Is there a bond in the 6fδ state of NH⁷⁺?

An electron in ℝ³ has H = −½Δ − 7/r_A − 1/r_B in atomic units, with A and B fixed R apart. In ξ = (r_A+r_B)/R and η = (r_B−r_A)/R, the level that becomes 6f in the united atom, 6fδ, has axial angular momentum m = 2, 2 nodes in ξ and one node in η. With its energy E(R), does W = E + 7/R have a well, or dip under its limit at infinite R?

Bounds are rounded outwards (lower ones down, upper ones up), with distances after "good to" rounded up. The percentage and the limit on t come from the printed numbers, and are rounded down.

5dδ and 6fδ never cross, so at large R they end at −49/50 (n = 5 on A) and −49/72 (n = 6 on A), 6fδ with parabolic numbers n₁ = 2, n₂ = 1. There W ≈ −49/72 + 6/R + 9/(7R²) + 522/(49R³) (uncertified), which repels at long range through the charges 1 and 6 of the fragments.

With E = −2p²/R², 2r_Ar_B(H−E) is the sum of X = −∂(ξ²−1)∂ + 4/(ξ²−1) + p²(ξ²−1) − 8Rξ on ξ > 1 and Y = −∂(1−η²)∂ + 4/(1−η²) + p²(1−η²) − 6Rη on |η| < 1. X's third eigenvalue α and Y's second β grow with p and cancel at the level, so 6fδ lies above a trial energy exactly when α + β > 0 there. On Laguerre and Legendre series, X and Y are diagonal plus a sum of squares. Dropping the squares beyond a cut gives exact floors under α and β, and zeroing the coefficients beyond it gives ceilings. At R = 51.2, cuts at N Laguerre and L Legendre terms give:
N | L | W ≥ | W ≤ | above −49/72?
4 | 13 | −0.815 | −0.484 | undecided
4 | 15 | −0.672 | −0.526 | yes
4 | 17 | −0.635 | −0.549 | yes
4 | 19 | −0.583 | −0.559 | yes
4 | 21 | −0.567 | −0.562 | yes
4 | 24 | −0.563 | −0.562 | yes

By the virial theorem the product RE falls as R grows, with slope −⟨−½Δ⟩. So a floor under E at R keeps W ≥ −49/72 inwards as far as (RE + 7)/(−49/72). From R = 60:
E(60) ≥ −0.697, so RW ≥ 60×(−0.697) + 7 = −34.82, good to 51.2.
E(51.2) ≥ −0.7, so RW ≥ 51.2×(−0.7) + 7 = −28.84, good to 42.4.
E(42.4) ≥ −0.704, so RW ≥ 42.4×(−0.704) + 7 = −22.8496, good to 33.6.
E(33.6) ≥ −0.709, so RW ≥ 33.6×(−0.709) + 7 = −16.8224, good to 24.8.
E(24.8) ≥ −0.719, so RW ≥ 24.8×(−0.719) + 7 = −10.8312, good to 16.
E(16) ≥ −0.737, so RW ≥ 16×(−0.737) + 7 = −4.792, good to 7.1.
E(7.1) ≥ −0.787, so RW ≥ 7.1×(−0.787) + 7 = 1.4123, which isn't negative.
These 7 steps (0.1 s) prove W ≥ −49/72 for all R ≤ 60. They exclude neither a well above −49/72 nor one beyond 60. The 6/R alone would allow steps of 6/(49/72) ≈ 8.82; the first is 8.8, and the shortest but the last 8.8.

At R = 51.2, E ≤ −0.6995 lies at least 0.0189 under −49/72, which is at least 13.8% of the repulsion 7/51.2. Multiplying both charges by t and dividing R by t multiplies E by t² and the repulsion by t³, so 6fδ would dip under its limit for t < 0.138.